Model of an ion on its first red and second blue sidebands: lowest level of a sector

A doublet (σz = ±1, σ₊ = σ₋† = |↑⟩⟨↓|) couples to an untruncated oscillator a. In units of a's quantum,
H = a†a + 0.1σz + 0.6(aσ₊ + a†σ₋) + 0.2(a†²σ₊ + a²σ₋).
Enclose the lowest energy E among the states that H connects to |0,↓⟩ (no quanta).

Bounds are rounded outwards (lower ones down, upper ones up). Gaps, misses and percentage errors come from the printed numbers.

aσ₊ annihilates |0,↓⟩, and a†²σ₊ and a†σ₋ alternately generate |0,↓⟩, |2,↑⟩, |3,↓⟩, |5,↑⟩, |6,↓⟩, …. In this chain d(n) = ⟨n|H|n⟩ and β(n) = ⟨n−1|H|n⟩², counting sites from 0.
|3j,↓⟩: d(2j) = 3j − 0.1, β(2j) = 0.36(3j).
|3j+2,↑⟩: d(2j+1) = (3j+2) + 0.1 = 3j + 2.1, β(2j+1) = 0.04(3j+2)(3j+1).
Thus d = −0.1, 2.1, 2.9, 5.1, 5.9, 8.1, 8.9, 11.1, … and β = 0, 0.08, 1.08, 0.8, 2.16, 2.24, 3.24, 4.4, ….

For any weight q > 0, a link can lower the energy by at most qψ(n)² + (β/q)ψ(n−1)², by a completed square. So H ≥ diag R, with R(n) = d(n) − q(n) − β(n+1)/q(n+1) and q(0) = 0. The weights q(2j) = 0.8(3j) and q(2j+1) = 0.8(3j+2) give
R(2j) = 3j − 0.1 − 0.8(3j) − 0.05(3j+1) = 0.45j − 0.15,
R(2j+1) = 3j + 2.1 − 0.8(3j+2) − 0.45 = 0.6j + 0.05.
So R = −0.15, 0.05, 0.3, 0.65, 0.75, … and E ≥ R(0) = −0.15.

Now keep sites 0 to 3 exact. Beyond site 3, R(n) ≥ R(4) = 0.75 ≥ x = −0.143, so there the pivots of H − x, eliminated inwards by p(n) = d(n) − x − β(n+1)/p(n+1), are at least q(n). From q(4) = 4.8, rounding down:
p(3): 5.243 − 2.16/4.8 → 4.793
p(2): 3.043 − 0.8/4.793 → 2.876
p(1): 2.243 − 1.08/2.876 → 1.8674
p(0): 0.043 − 0.08/1.8674 → 0.0001
All are positive, so E ≥ −0.143. The state ψ = (100, −15, 5, −1) has Σψ² = 10251 and Σdψ² = −1000 + 472.5 + 72.5 + 5.1 = −449.9, and the links subtract 2(1500√0.08 + 75√1.08 + 5√0.8) ≥ 1013.3, so ⟨H⟩ ≤ (−449.9 − 1013.3)/10251 ≤ −0.1427.

The coupling lowers the level by S = d(0) − E ≈ 0.0428. Each row is a separate certificate, whose pivots keep more digits than the worked ones.
last site kept | lower (pivots) | upper (chain cut there) | gap/S | time
1 | −0.1446 | −0.1357 | 0.21 | 3 ms
2 | −0.14295 | −0.14238 | 0.013 | 3 ms
3 | −0.142843 | −0.142800 | 0.0010 | 4 ms
4 | −0.1428353 | −0.1428331 | 5.1e-5 | 3 ms
5 | −0.14283488 | −0.14283477 | 2.6e-6 | 3 ms
6 | −0.1428348613 | −0.1428348563 | 1.2e-7 | 3 ms

The bound −0.15 misses by 17% of S, of which 82% is ⟨R⟩ − R(0) and 18% the dropped squares. Uncertified, ⟨a†a⟩ ≈ 0.0540 and ⟨σz⟩ ≈ −0.955.

Second-order perturbation theory about site 0 gives −0.1 − 0.08/2.2 ≈ −0.13636, which is too high by 15% of S. Fourth order adds (0.08/2.2²)(0.08/2.2 − 1.08/3) ≈ −0.00535, and the sum, −0.14171, is too high by 2.6% of S.

With the couplings scaled by λ, new round weights, and the miss and S taken from each row's upper bound:
λ | bound from the least R | E | its miss/S
0.25 | −0.102500 | [−0.102294, −0.102293] | 9.0%
0.5 | −0.110000 | [−0.109441, −0.109440] | 5.9%
1.5 | −0.2440 | [−0.2257, −0.2256] | 15%
2 | −1.100 | [−0.469, −0.468] | 172%
3 | −5.09 | [−2.13, −2.12] | 147%